How many s, p, d and f electrons does Xe¹⁴⁺ have?

Xe¹⁴⁺ (zirconium-like xenon) has 40 electrons and a fixed nucleus, with H = Σᵢ(−½∇ᵢ² − 54/rᵢ) + W (continuum, nonrelativistic, atomic units), where W sums 1/rᵢⱼ over 780 pairs. Let n count the electrons with orbital angular momentum l. Bound ⟨n⟩ in an exact ground state, of energy E.

Bounds are rounded outwards (lower ones down, upper ones up). The gap and percentages come from the printed numbers.

The Hartree–Fock determinant [Kr] 4d⁴ ⁵D gives E ≤ −7163. So for any number t, a lower bound L on H + tn gives, in the ground state, t⟨n⟩ ≥ L − E ≥ L + 7163. Smearing the 40 electrons to Gaussians of width s lowers their repulsion, and their difference from a screening charge (charges q shaped like exp(−r²/a²)) has a positive Coulomb energy. Dropping that square gives Onsager's inequality W ≥ Σᵢu(rᵢ) − D, with u(r) = maxₛ[Σq erf(r/√(a² + s²))/r − 1/(√(2π)s)] and D = ΣΣqq′/√(π(a² + a′²)). That leaves independent electrons, whose lowest levels we add up. At t = 0, (q, a) = (1.8, 0.028), (5.9, 0.08), (16.7, 0.22), (15.5, 0.6) gives D ≤ 2334.43 (the unrounded sum of self-energies near 46.2, 174, 506, 160 and cross terms near 141, 153, 52.4, 475, 170, 457). At a few radii, with one term for each Gaussian and the smeared electron's self-energy last, adding the terms as rounded:

r | best s | u(r) | screened charge 54 − ru
0.02 | 0.020 | 53 + 79 + 85 + 29 − 20 = 226 | 49.5
0.05 | 0.029 | 33.1 + 70.1 + 83.5 + 29.0 − 13.8 = 201.9 | 43.9
0.1 | 0.045 | 17.9 + 51.7 + 78.7 + 28.8 − 8.9 = 168.2 | 37.2
0.2 | 0.074 | 9.0 + 29.2 + 64.9 + 27.9 − 5.4 = 125.6 | 28.9
0.5 | 0.17 | 3.60 + 11.80 + 33.03 + 23.04 − 2.35 = 69.12 | 19.4
1 | 0.37 | 1.80 + 5.90 + 16.68 + 14.81 − 1.08 = 38.11 | 15.9
2 | 0.86 | 0.90 + 2.95 + 8.34 + 7.70 − 0.46 = 19.43 | 15.1

Lower bounds on the filled levels of −½∇² − 54/r + u are 1s² −1238.40, 2s² −201.16, 2p⁶ −191.12, 3s² −51.47, 3p⁶ −47.06, 3d¹⁰ −38.68, 4s² −18.15, 4p⁶ −16.45, 4d⁴ −13.41, so E ≥ −4986.58 − 2334.43 ≥ −7322. That gap, 159 or 2.2% of the upper bound's size, gets divided by t, so t can't be small, while a large t distorts the atom.

The term tn shifts every level of one l by t, so t > 0 bounds the count from below and t < 0 from above. Each time the screening is refitted and the levels are refilled. An l that the determinant leaves empty is only lowered. The table has the best t of a round series, and, if that gives information, a smaller and a larger one.

l | t | L | count
s | 100 | −6835 | ≥ 3.2
s | 200 | −6448 | ≥ 3.5
s | 500 | −5848 | ≥ 2.6
s | −20 | −7549 | ≤ 19.3
s | −50 | −8091 | ≤ 18.6
s | −100 | −9443 | ≤ 22.8
p | 20 | −7063 | ≥ 5.0
p | 50 | −6767 | ≥ 7.9
p | 100 | −6467 | ≥ 6.9
p | −20 | −7757 | ≤ 29.7
p | −50 | −8523 | ≤ 27.2
p | −100 | −10258 | ≤ 31.0
d | 15 | −7157 | ≥ 0.4
d | 30 | −7007 | ≥ 5.2
d | 70 | −6971 | ≥ 2.7
d | −20 | −7720 | ≤ 27.9
d | −50 | −8412 | ≤ 25.0
d | −100 | −9904 | ≤ 27.5
f | −15 | −7430 | ≤ 17.8
f | −30 | −7610 | ≤ 14.9
f | −70 | −8479 | ≤ 18.8

With the s levels raised by 200, (q, a) = (1.7, 0.029), (4.3, 0.075), (14.2, 0.2), (19.6, 0.58) gives D ≤ 2103.73 and, per electron, the lower bounds 1s² −1056.06, 2p⁶ −203.16, 3p⁶ −52.21, 3d¹⁰ −44.44, 4p⁶ −17.84, 4d¹⁰ −14.78, so H + tn ≥ −4343.58 − 2103.73 ≥ −6448. Compared with t = 0, the filling has 6 more in 4d, with 2 fewer in 2s, 2 fewer in 3s and 2 fewer in 4s. Hence the s count is ≥ (−6448 + 7163)/200 ≥ 3.5.

With the p levels lowered by 50, (q, a) = (2.3, 0.031), (7.6, 0.094), (14.6, 0.28), (14.7, 1.1) gives D ≤ 1815.19 and, per electron, the lower bounds 1s² −1259.21, 2p⁶ −261.58, 2s² −221.32, 3p⁶ −112.00, 4p⁶ −74.25, 3s² −66.04, 5p⁶ −61.47, 6p⁶ −56.49, 3d⁴ −54.79, so H + tn ≥ −6707.04 − 1815.19 ≥ −8523. Compared with t = 0, the filling has 6 more in 5p and 6 more in 6p, with 6 fewer in 3d, 2 fewer in 4s and 4 fewer in 4d. Hence the p count is ≤ (−8523 + 7163)/(−50) ≤ 27.2.

With the d levels lowered by 50, (q, a) = (2.2, 0.031), (9.9, 0.11), (12.8, 0.29), (14.8, 0.9) gives D ≤ 1974.44 and, per electron, the lower bounds 1s² −1255.95, 2s² −214.69, 2p⁶ −205.21, 3d¹⁰ −99.25, 4d¹⁰ −68.08, 3s² −61.22, 5d⁸ −58.59, so H + tn ≥ −6437.00 − 1974.44 ≥ −8412. Compared with t = 0, the filling has 6 more in 4d and 8 more in 5d, with 6 fewer in 3p, 2 fewer in 4s and 6 fewer in 4p. Hence the d count is ≤ (−8412 + 7163)/(−50) ≤ 25.0.

Taking the best rows, and that each count lies between 0 and 40:

l | determinant | certified
s | 2 + 2 + 2 + 2 | 3.5 to 18.6
p | 6 + 6 + 6 | 7.9 to 27.2
d | 10 + 4 | 5.2 to 25.0
f | 0 | 0.0 to 14.9

The lower bounds account for 16.6 of the 40 electrons, or 42%. The table shows a positive mean count for s, p and d, and leaves that open for f.